Temple and Schur bounds for Fe₄ as a three-armed star

All 4 sites are Fe³⁺ (s = 5/2). H = Σ J Sᵢ·Sⱼ over 3 bonds (model values, cm⁻¹):
J = 40 on 1–2, 1–4
J = 10 on 1–3
Bound E(S), the lowest energy of total spin S, and find the ground state's spin.

Bounds are rounded outwards (lower ones down, upper ones up), and the squared elements w and the terms of Schur's sum are rounded up. Errors and differences come from the printed numbers.

With S(…) summing spins, H is H₀ = 40 S₁·S(2,4) plus V = 10 S₁·S₃. If S(2,4) and S(1,2,4) have spins a and b, H₀ has Kambe's levels ε = −20 a(a+1) + 20 b(b+1) − 175. Also 10 S₁·S₃ ≥ −10×(5/2)×(5/2 + 1) = −87.5.

By Weyl, a sector's nth level is at least its nth ε − 87.5; ρ is this bound for n = 2. Its first Kambe state has ⟨H⟩ = η ≥ E, where each bond of V adds J × projection factors × the dot product of the groups it joins. V's squared elements w to other states follow from 6j symbols, and only nonzero ones are listed. Temple gives E ≥ η − Σw/(ρ − η) if η < ρ. The Schur complement gives E ≥ L if L < ρ and Σ w/(ε − 87.5 − L) ≤ η − L.

S = 5, 21 multiplets: (a, b) = (5, 5/2) at ε = −600, (5, 7/2) at −460, (4, 5/2) at −400, (5, 9/2) at −280, …
  η = −600 + 10×(−5/7)×(25/4) = −9025/14, between −644.643 and −644.642, and ρ = −547.5.
  To (5, 7/2) at −460: w = 10²×675/49 < 1378
  Temple: E ≥ −644.643 − 1378/97.142 ≥ −658.83.
  Schur: L = −657.21 works, as 1378/109.71 ≤ 12.561 ≤ 12.567.

S = 4, 24 multiplets: (a, b) = (5, 5/2) at ε = −600, (4, 3/2) at −500, (5, 7/2) at −460, (4, 5/2) at −400, …
  η = −600 + 10×(−5/7)×(5/4) = −8525/14, between −608.9286 and −608.9285, and ρ = −587.5.
  To (5, 7/2) at −460: w = 10²×825/49 < 1683.7
  Temple: E ≥ −608.9286 − 1683.7/21.4285 ≥ −687.51.
  Schur: L = −629.47 works, as 1683.7/81.97 ≤ 20.5405 ≤ 20.5414.

S = 3, 24 multiplets: (a, b) = (5, 5/2) at ε = −600, (4, 3/2) at −500, (5, 7/2) at −460, (3, 1/2) at −400, …
  η = −600 + 10×(−5/7)×(−11/4) = −8125/14, between −580.3572 and −580.3571, and ρ = −587.5.
  To (5, 7/2) at −460: w = 10²×675/49 < 1377.6
  Temple fails, as η ≥ ρ.
  Schur: L = −604.52 works, as 1377.6/57.02 ≤ 24.16 ≤ 24.1628.

S = 2, 21 multiplets: (a, b) = (5, 5/2) at ε = −600, (4, 3/2) at −500, (5, 7/2) at −460, (3, 1/2) at −400, …
  η = −600 + 10×(−5/7)×(−23/4) = −7825/14, between −558.929 and −558.928, and ρ = −587.5.
  To (5, 7/2) at −460: w = 10²×405/49 < 826.6
  Temple fails, as η ≥ ρ.
  Schur: L = −587.51 works, as 826.6/40.01 ≤ 20.66 ≤ 28.581. Only L < ρ stops L from rising, although V doesn't couple the first state to the second.

Diagonalization certifies −652.2177 ≤ E(5) ≤ −652.2176. Errors from that upper end, relative to η − E ≈ −644.642 + 652.2176 = 7.5756, with Schur and Ritz keeping the lowest Kambe states exactly:
  Weyl: ≥ −687.5 (466%)
  Temple: ≥ −658.83 (87%)
  1 state: ≥ −657.21 (66%), ≤ −644.642 (100%)
  2 to 3 states: ≥ −652.284 (0.88%), ≤ −652.00 (2.9%)
  5 states: ≥ −652.2180 (<0.01%), ≤ −652.2158 (0.024%)
Second-order perturbation theory, −644.642 − 1378/140 ≈ −654.48, is too low by 30% of η − E.

For other spins Weyl gives E(0) ≥ −687.5 from (5, 5/2), E(1) ≥ −687.5 from (5, 5/2), E(6) ≥ −547.5 from (5, 7/2), and no less for the rest. Schur improves that to E(0) ≥ −537.51 and E(1) ≥ −587.51. So S = 5 is lowest, by between −629.47 + 652.2176 = 22.7476 and −608.9285 + 652.2177 = 43.2892 cm⁻¹.